Weighted clusters for the SU(4) Heisenberg model on the pendant-spin hyperhoneycomb lattice, J = (1, 1, 1)

SU(4) spins, each with four colours, sit on the infinite hyperhoneycomb lattice with one extra site hanging from every site. Its 3D cell has eight sites (A1 to A4, B1 to B4), and A2(0,1,0) is A2 shifted by (0,1,0) cells. Each cell's ten bonds form three symmetry classes:
class 1, J₁ = 1: A1–A3, A2–A4 (making dimers)
class 2, J₂ = 1: A1–A2, A1–A2(0,1,0), A3–A4(0,0,1), A3–A4(−1,0,1) (making chains)
class 3, J₃ = 1: A1–B1, A2–B3, A3–B4, A4–B2 (to the pendant sites, making dimers)
H = Σ J Pᵢⱼ counts each bond once. Pᵢⱼ swaps two sites' colours. Bound the ground-state energy per site, e.

Bounds are rounded outwards (lower ones down, upper ones up). Unless stated otherwise, gaps and percentages come from the printed numbers.

Let p₁, p₂, p₃ be the means of ⟨P⟩ over each class. Then e = 0.25 p₁ + 0.5 p₂ + 0.5 p₃. The contents of Young diagrams with at most four rows show p₃ ≥ −1 on a bond and p₁ + 2p₂ + p₃ ≥ −3 on a four-arm star (A1, A2, A3, B1, A2(0,1,0)). Multiplying by 0.25 and 0.25 and summing gives e ≥ −1.0000.

Any state bounds e from above. These repeat a unit along the given cell vectors, perhaps with commuting or disjoint gates on top, so that interval arithmetic can evaluate them on the infinite lattice.
optimized unit | repeated by | e ≤
eight unentangled spins | (1,0,0) (0,1,0) (0,0,1) | 10⁻⁶
two 8-site clusters | (1,1,−2) (1,0,0) (0,1,0) | −0.6518
two 8-site clusters joined by four 2-site gates | (1,1,0) (1,0,−1) (1,−1,0) | −0.6616

For Anderson's cluster bound, spread one cell's total couplings, 2 for p₁, 4 for p₂ and 4 for p₃, over the matching terms in a cluster, to make an operator W. Averaged over its symmetry copies, ⟨W⟩ = 8e in the ground state, so e ≥ λ/8 for its lowest eigenvalue λ. The weights can be tuned, and other terms added with weights that cancel over equivalent places, since neither changes that average. These are four of 26 clusters tried with tuned weights, each the best trade-off of bound and simplicity in its size range, except III, picked as a weaker contrast:
I, A1 with its four neighbours and one further site: A1, A3, B1, B4, A2, A2(0,1,0)
II, A1 with its four neighbours and three further sites: A1, A3, B1, B4, A2, A2(0,1,0), B3, B3(0,1,0)
III, a class-1 bond with its six neighbours: A1, A3, B1, B4, A2, A2(0,1,0), A4(0,0,1), A4(−1,0,1)
IV, A1 with its four neighbours and five further sites: A1, A3, B1, B4, A2, A2(0,1,0), B3, B3(0,1,0), A4, A4(0,1,0)

The table has certified lower bounds on e, with the number of free weights in brackets. The gap is from a row's best bound to the best trial state's energy, relative to 0.9741, that state's depth below the infinite-temperature energy 0.3125.
cluster | sites | bonds by class | equal weights | tuned weights | added pair terms | added three-site terms | gap | seconds
I | 6 | 1+2+2 | −0.9865 | −0.9861 (1) | −0.9861 (2) | −0.9861 (4) | 33% | 0.3
II | 8 | 1+2+4 | −0.8640 | −0.8581 (2) | −0.8247 (4) | −0.8182 (8) | 16% | 0.8
III | 8 | 1+4+2 | −0.9861 | none free | none free | none free | 33% | 0.1
IV | 10 | 3+2+4 | −0.8945 | −0.8560 (3) | −0.7972 (8) | not run | 14% | 6
On IV, tuned weights close 17% of the gap from −0.8945 and added pair terms 25%.

Number the sites of II from 1 to 8. Each row's terms share its weight evenly.
for | terms | equal weight | mean in a ground state of that W | tuned weight
p₁ | 1–2 | 2 | −0.717 | 2
p₂ | 1–5, 1–6 | 4 | −0.717 | 4
p₃ | 1–3 | 1 | −0.273 | 1.1
p₃ | 2–4 | 1 | −0.779 | 0.97
p₃ | 5–7, 6–8 | 2 | −0.779 | 1.93
Equal weights let p₃ be −0.779 on 2–4 but −0.273 on the equivalent 1–3. Tuning gives these two terms the weights 0.97 and 1.1, and both means become −0.819 in a mixture of the tuned W's lowest states. For the Young diagrams [3,2,2,1], [4,2,1,1], [3,3,1,1], [2,2,2,2], [5,1,1,1], W's lowest levels are −6.8652, −6.8652, −6.8644, −6.7059, −5.9226, and no other sector goes below the least of them. With these rounded weights, interval Cholesky factorization proves W ≥ −6.8652, so e ≥ −0.8582. The table's −0.8581 comes from a separate certificate, with the weights tuned to seven decimals.

That optimum still tells apart operators that the lattice makes equivalent. Added terms equalize the sets (a) and (b) in turn.
set | added terms | mean just before its turn | weight
(a) | P on 1–7, 1–8 | 0.025 | 0.66
(a) | P on 3–5, 3–6 | −0.406 | −0.66
(b) | P on 1–4 | 0.053 | 0.33
(b) | P on 2–3 | −0.990 | −0.33
The five earlier weights are now 2, 4, 2.83, 0.39, 0.78. With this rounding, W ≥ −6.5971, so e ≥ −0.8247, a gain of 0.0335. With unrounded weights, the two steps bring 29% and 71% of the gain.

The best lower bound is the table's entry for IV with added pair terms, whose certificate isn't printed. So −0.7972 ≤ e ≤ −0.6616, which is 0.6616 to 0.7972 below the unentangled state's 0.
uncertified mean | optimum of cluster IV | best trial state | difference × coefficient in e
p₁ | −0.4119 | −0.3241 | 0.0220
p₂ | −0.5979 | −0.2097 | 0.1941
p₃ | −0.7905 | −0.9516 | −0.0806
The last column adds up to 0.1355, which differs from cluster IV's gap of 0.1356 owing to rounding.

Retuning cluster II, without added terms, at other values of J₃ gives these bounds, beside its uncertified means:
J₃ | e ≥ | p₁ | p₂ | p₃
0.25 | −0.7286 | −0.99 | −0.99 | 0.09
0.5 | −0.7277 | −0.94 | −0.94 | −0.10
0.75 | −0.7682 | −0.74 | −0.74 | −0.57
1.25 | −0.9653 | −0.55 | −0.55 | −0.89
1.5 | −1.0784 | −0.52 | −0.52 | −0.92
2 | −1.3131 | −0.48 | −0.48 | −0.95
Used as a trial state at another J₃, the original ground state has energy e + (0.5 p₃)(J₃ − 1), which can't be below that row's bound. Since e ≤ −0.6616, J₃ = 0.25 gives p₃ ≤ (−0.7286 + 0.6616)/(−0.375) ≤ 0.179.